The one-dimensional exponential model of He–H–H

Four electrons on a continuous line repel by w(r) = exp(−r/3), in atomic units. Fixed nuclei of charges 2, 1 and 1 at x = −2, 0 and 2 attract each with v(x) = −2 exp(−|x + 2|/3) − exp(−|x|/3) − exp(−|x − 2|/3). E is the lowest singlet, and E′ the lowest triplet. Nuclear repulsion is not included.

Bounds, including those on v and orbital energies, are rounded outwards (lower ones down, upper ones up). Gaps come from the printed numbers.

Cutting the line at ±16 with Neumann conditions can only lower E, and v ≥ −0.027 outside. With one, two, three or four electrons out there, their repulsion dropped and the rest bounded as below, the energy is at least −5.074 − 0.027 = −5.101, −4.085 − 2 × 0.027 = −4.139, −2.373 − 3 × 0.027 = −2.454 or −4 × 0.027 = −0.108. So a lower bound for |x| < 16 holds on the whole line, up to −5.101.

At the nuclei, v(−2) = −2 − exp(−2/3) − exp(−4/3) = −2.777, v(0) = −2 exp(−2/3) − 1 − exp(−2/3) = −2.540 and v(2) = −2 exp(−4/3) − exp(−2/3) − 1 = −2.041. Inside the cuts, orbitals 1 to 6 have energies of at least −2.373, −1.935, −1.497, −1.112, −0.796, −0.550. Dropping w gives E ≥ −2 × 2.373 − 2 × 1.935 = −8.616.

A preliminary trial state gives E ≤ −5.56. Bazley's inequality w ≥ P[P(w + c)⁻¹P]⁻¹P − c holds for any projection P and shift c > 0. If P keeps the orbital products with energy under the cutoff −5.56 + 6c, all others stay at or above −5.56, and a finite matrix gives the bound. Projected singly, the pairs in the orbitals (1,1,2,2), even or odd under exchange, would trade means for harmonic means:
pair | number | ⟨w⟩ | 1/⟨1/(w + 0.02)⟩ − 0.02
(1,1) even | 1 | 0.702 | 0.643
(1,2) odd | 3 | 0.576 − 0.108 ≈ 0.468 | 0.418
(1,2) even | 1 | 0.576 + 0.108 ≈ 0.684 | 0.609
(2,2) even | 1 | 0.569 | 0.447
First order is about −8.616 + 0.702 + 3 × 0.468 + 0.684 + 0.569 ≈ −5.257. The cutoff −5.44 keeps 145 singlets and gives −5.576. The best trial state's main configurations in the first eight orbitals have these uncertified weights.
orbitals | energy | in that matrix's lowest state | in the best trial state
(1,1,2,2) | −2 × 2.373 − 2 × 1.935 = −8.616 | 0.6028 | 0.5998
(1,1,2,4) | −2 × 2.373 − 1.935 − 1.112 = −7.793 | 0.1645 | 0.1660
(1,2,2,3) | −2.373 − 2 × 1.935 − 1.497 = −7.740 | 0.0991 | 0.0986
(1,1,2,3) | −2 × 2.373 − 1.935 − 1.497 = −8.178 | 0.0772 | 0.0771
(1,1,3,3) | −2 × 2.373 − 2 × 1.497 = −7.740 | 0.0102 | 0.0105
(1,2,3,4) | −2.373 − 1.935 − 1.497 − 1.112 = −6.917 | 0.0082 | 0.0083
(1,1,2,6) | −2 × 2.373 − 1.935 − 0.550 = −7.231 | 0.0075 | 0.0075
all others | – | 0.0305 | 0.0322

Rayleigh–Ritz with walls at ±16 gives upper bounds, and gaps are relative to w's effect, 3.05.
c | cutoff | Neumann states | lower | upper | gap | time
0.02 | −5.44 | 145 | −5.5752 | −5.5676 | 0.25% | 0.098 s
0.15 | −4.66 | 364 | −5.5721 | −5.5680 | 0.13% | 0.18 s
0.3 | −3.76 | 948 | −5.5706 | −5.5683 | 0.075% | 0.58 s
So −5.5706 ≤ E ≤ −5.5683. Removing electrons in turn (the least spin is lowest, by Lieb–Mattis) leaves [He–H–H]⁺ in [−5.07347, −5.07273], costing 0.49483 to 0.49787, then [He–H–H]²⁺ in [−4.08444, −4.08441], costing 0.98829 to 0.98906, then [He–H–H]³⁺ in [−2.37204, −2.37203], costing 1.71237 to 1.71241.

The same method encloses the other state.
state | bound without w (inside the cuts) | main orbitals and weight | lower | upper | minus E
lowest triplet | −8.178 | (1,1,2,3), 60% | −5.3812 | −5.3792 | [0.1871, 0.1914]

Moving the three nuclei gives:
spacings | nuclear repulsion | that plus E | E′ − E
1, 1 | 3w(1) + 2w(2) = 3.1764 | [−3.1418, −3.1389] | [0.2073, 0.2140]
1.5, 1.5 | 3w(1.5) + 2w(3) = 2.5554 | [−3.3952, −3.3916] | [0.2129, 0.2197]
2, 2 | 3w(2) + 2w(4) = 2.06745 | [−3.5032, −3.5008] | [0.1871, 0.1914]
2.5, 2.5 | 3w(2.5) + 2w(5) = 1.6815 | [−3.5398, −3.5368] | [0.1409, 0.1474]
3.5, 3.5 | 3w(3.5) + 2w(7) = 1.1282 | [−3.5371, −3.5336] | [0.0539, 0.0622]